Is the CCSD density matrix that of any state? Thioacetone (C₃H₆S) with C–C at 1.8 Å, (8e, 8o)

The model geometry is C2v, with these bond lengths in Å: C1–C2, C2–C3 1.49; C2–S 1.62; C1–H1, C1–H3, C3–H5, C3–H6 1.09; C1–H2, C3–H4 1.09. Angles: C3–C2–C1 117°, H2–C1–C2 111°, H1–C1–C2 110°. Dihedrals: H1–C1–C2–C3 −59°, C3–C2–C1–H2 180°, S–C2–C1–H2 0°. From there C1–C2 and C2–C3 are set to 1.8 Å, the pieces moving rigidly. H is the Coulomb Hamiltonian of 8 electrons in the 8 natural orbitals of a ¹A₁ CASSCF/6-31G solution, with 16 inner orbitals (8 a₁, 1 a₂, 2 b₁, 5 b₂) kept full. This finite model is defined by its integrals in double precision, and its lower bounds say nothing about the continuum.

Orbitals (C2v labels; main atomic weights):
1 (a₁): σ(C2–S); S 3p 48%, C2 2s 35%
2 (a₁): σ(C–C); C1/C3 2p 37%, C2 2p 33%
3 (b₂): σ(C–C); C2 2p 47%, C1/C3 2p 45%
4 (b₁): π(C2–S); S 3p 60%, C2 2p 39%
5 (b₁): π*(C2–S); C2 2p 60%, S 3p 39%
6 (a₁): σ*(C–C); C1/C3 2p 46%, C2 2s 30%
7 (b₂): σ*(C–C); C2 2p 48%, C1/C3 2p 36%
8 (a₁): σ*(C2–S); S 3p 40%, C2 2p 34%

The determinant Φ with occupations |22220000⟩ lies at −514.4442 hartree. E is H's lowest singlet eigenvalue, in millihartree (mEh) from there, and −E will be called the correlation energy. Which positivity conditions do the CCSD moments break, and does that take the CCSD energy below E?

Energy bounds are rounded outwards (lower ones down, upper ones up), and the Hartree–Fock, MP2, CCSD and CCSD(T) energies towards E. The bounds' gaps, and the percentages that follow, come from the printed numbers.

⟨H⟩ is linear in the one- and two-electron density matrices (the moments), so its minimum under conditions that every state obeys is a lower bound, here certified in interval arithmetic. The minimizing moments are called the optimum. With annihilators a, occupations n = a†a and their total N, ⟨B†B⟩ ≥ 0 for any linear combination B of monomials aa (D), a†a† (Q) or a†a (G). For aaa (T1) or a†aa (T2), the three-electron terms cancel in ⟨B†B + BB†⟩ ≥ 0. The moments are spin-invariant, and obey the sum rules ⟨X(N − 8)⟩ = ⟨XS_z⟩ = 0 for X = 1 or a†a.

Full CI (492 ¹A₁ functions) gives a state Ψ with the leading weights |22220000⟩ 0.898, |22202000⟩ 0.032, |21120110⟩ 0.014, |12211001⟩ 0.0085, |22020020⟩ 0.0071, |20220200⟩ 0.0062. Ψ proves E ≤ −129.354 and is numerically exact, so a lower bound's gap to that is its own slack. MP2, CCSD (iterated from the CISD amplitudes) and CCSD(T) are floating-point values for the same H, on the restricted Hartree–Fock solution that Φ relaxes to. Its HOMO–LUMO gap is 0.53 hartree. In mEh from Φ, it lies at −1.840, MP2 at −105.582, CCSD at −126.726 and CCSD(T) at −128.605.

The CCSD moments are symmetrized matrix elements between its left (Λ) and right states. They obey the sum rules and give its energy, but since the two states differ, squares need not be positive. Like the optima, they are uncertified. In this selection, n with no arrow counts both spins, and S is an orbital's spin.
rounded mean of | Ψ | CCSD | DQG+T1+T2 | DQG
n₁ | 1.971 | 1.972 | 1.970 | 1.957
n₂ | 1.956 | 1.958 | 1.955 | 1.947
n₃ | 1.952 | 1.954 | 1.951 | 1.948
n₄ | 1.908 | 1.916 | 1.907 | 1.894
n₅ | 0.095 | 0.086 | 0.096 | 0.109
n₆ | 0.049 | 0.048 | 0.050 | 0.056
n₇ | 0.040 | 0.038 | 0.041 | 0.050
n₈ | 0.029 | 0.028 | 0.030 | 0.039
a†₅↑a†₅↓a₄↓a₄↑ | −0.179 | −0.173 | −0.179 | −0.185
a†₇↑a†₇↓a₃↓a₃↑ | −0.088 | −0.087 | −0.088 | −0.098
a†₆↑a†₆↓a₂↓a₂↑ | −0.081 | −0.081 | −0.082 | −0.088
S₆·S₇ | −0.011 | −0.011 | −0.011 | −0.010
S₂·S₃ | −0.010 | −0.010 | −0.011 | −0.011

An eigenvalue is the least value of a condition's mean square over B with coefficients of norm 1. For the CCSD moments:
condition | eigenvalue | its operator B
D | −0.00019 | 0.67 a₅↓a₅↑ − 0.53 a₇↓a₇↑ − 0.41 a₈↓a₈↑ − 0.27 a₆↓a₆↑ + 0.11 a₄↓a₄↑ + …
Q | −0.00027 | 0.90 a†₄↑a†₄↓ − 0.34 a†₂↑a†₂↓ + 0.15 a†₅↑a†₅↓ − 0.15 a†₁↑a†₁↓ − 0.11 a†₃↑a†₃↓ + …
G | −0.00028 | 0.71 a†₄↑a₅↓ − 0.48 a†₃↑a₇↓ − 0.45 a†₂↑a₆↓ − 0.16 a†₁↑a₆↓ − 0.15 a†₂↑a₈↓ + …
T1 | above −10⁻⁵ | –
T2 | −0.00047 | 0.52 n₅↑a₄↑ + 0.39 n₅↓a₄↑ − 0.25 n₄↓a₄↑ + 0.25 n₈↑a₄↑ − 0.25 a†₄↓a₅↓a₅↑ + …

CCSD violates D, for example on orbitals 3 [σ(C–C)], 4 [π(C2–S)], 5 [π*(C2–S)] and 7 [σ*(C–C)]. Take B₁ = a₄↓a₃↑, B₂ = a₄↑a₃↓ and B₃ = a₇↓a₅↑.
rounded mean of | Ψ | CCSD
B₁†B₁ = n₃↑n₄↓ | 0.93255 | 0.93629
B₂†B₂ = n₃↓n₄↑ | 0.93255 | 0.93629
B₃†B₃ = n₅↑n₇↓ | 0.00241 | 0.00132
B₁†B₂ = a†₃↑a†₄↓a₄↑a₃↓ | −0.00128 | −0.00129
B₁†B₃ = a†₃↑a†₄↓a₇↓a₅↑ | −0.02158 | −0.02156
B₂†B₃ = a†₃↓a†₄↑a₇↓a₅↑ | 0.03036 | 0.02943
For B = B₁ − B₂ + 35B₃, the last column gives ⟨B†B⟩ = 0.93629 + 0.93629 + 1225×0.00132 + 2×0.00129 − 70×0.02156 − 70×0.02943 = −0.07714, against 1.18411 in Ψ.

CCSD violates Q, for example on orbitals 1 [σ(C2–S)], 4 [π(C2–S)] and 5 [π*(C2–S)]. Take B₁ = a†₅↑a†₅↓, B₂ = a†₄↑a†₄↓ and B₃ = a†₁↑a†₁↓.
rounded mean of | Ψ | CCSD
B₁†B₁ = (1−n₅↑)(1−n₅↓) = 1 − n₅↑ − n₅↓ + n₅↑n₅↓ | 0.94172 | 0.94626
B₂†B₂ = (1−n₄↑)(1−n₄↓) = 1 − n₄↑ − n₄↓ + n₄↑n₄↓ | 0.03537 | 0.03157
B₃†B₃ = (1−n₁↑)(1−n₁↓) = 1 − n₁↑ − n₁↓ + n₁↑n₁↓ | 0.00563 | 0.00524
B₁†B₂ = a₅↓a₅↑a†₄↑a†₄↓ = a†₄↑a†₄↓a₅↓a₅↑ | −0.17934 | −0.17261
B₁†B₃ = a₅↓a₅↑a†₁↑a†₁↓ = a†₁↑a†₁↓a₅↓a₅↑ | −0.02764 | −0.02738
B₂†B₃ = a₄↓a₄↑a†₁↑a†₁↓ = a†₁↑a†₁↓a₄↓a₄↑ | 0.00622 | 0.00613
For B = 2B₁ + 11B₂ − 3B₃, the last column gives ⟨B†B⟩ = 4×0.94626 + 121×0.03157 + 9×0.00524 − 44×0.17261 + 12×0.02738 − 66×0.00613 = −0.01869, against 0.12752 in Ψ.

CCSD violates G, for example on orbitals 3 [σ(C–C)], 4 [π(C2–S)], 5 [π*(C2–S)] and 7 [σ*(C–C)]. Take B₁ = a†₅↑a₃↓ and B₂ = a†₄↑a₇↓.
rounded mean of | Ψ | CCSD
B₁†B₁ = n₃↓(1−n₅↑) = n₃↓ − n₃↓n₅↑ | 0.93080 | 0.93466
B₂†B₂ = (1−n₄↑)n₇↓ = n₇↓ − n₄↑n₇↓ | 0.00191 | 0.00084
B₁†B₂ = a†₃↓a₅↑a†₄↑a₇↓ = a†₃↓a†₄↑a₇↓a₅↑ | 0.03036 | 0.02943
In the last column the cross term's size exceeds the Cauchy–Schwarz limit √(0.93466×0.00084) = 0.02802. For B = B₁ − 27B₂, ⟨B†B⟩ = 0.93466 + 729×0.00084 − 54×0.02943 = −0.04220, against 0.68375 in Ψ.

The lower bounds L are:
conditions | L | gap over −E | seconds
DQ | −842.154 | 551% | 0.05
DQG | −152.602 | 18% | 0.09
DQG+T1 | −135.836 | 5.0% | 0.2
DQG+T1+T2 | −130.233 | 0.68% | 1.3
Each comes with an identity ⟨H⟩ − L = a sum of squares, which holds for any moments that obey the sum rules. Split by condition, the certificates found give, in mEh:
certificate | moments | D | Q | G | T1 | T2 | rounding | ⟨H⟩ − L
DQ | Ψ | 361.088 | 351.710 | – | – | – | 0.002 | 712.800
DQ | CCSD | 362.212 | 353.216 | – | – | – | 0.000 | 715.428
DQG | Ψ | 2.420 | 3.316 | 17.510 | – | – | 0.002 | 23.248
DQG | CCSD | 2.333 | 3.246 | 20.296 | – | – | 0.001 | 25.876
DQG+T1 | Ψ | 0.192 | 0.197 | 2.568 | 3.524 | – | 0.001 | 6.482
DQG+T1 | CCSD | 0.142 | 0.120 | 5.200 | 3.647 | – | 0.001 | 9.110
DQG+T1+T2 | Ψ | 0.013 | 0.021 | 0.285 | 0.000 | 0.558 | 0.002 | 0.879
DQG+T1+T2 | CCSD | 0.024 | 0.008 | 1.482 | 0.000 | 1.992 | 0.001 | 3.507

CCSD is at least 2.628 mEh above E (about 2.0% of −E), although no state has its moments. CCSD(T) is at least 0.749 mEh above E (about 0.58% of −E). MP2 is at least 23.772 mEh above E (about 18% of −E).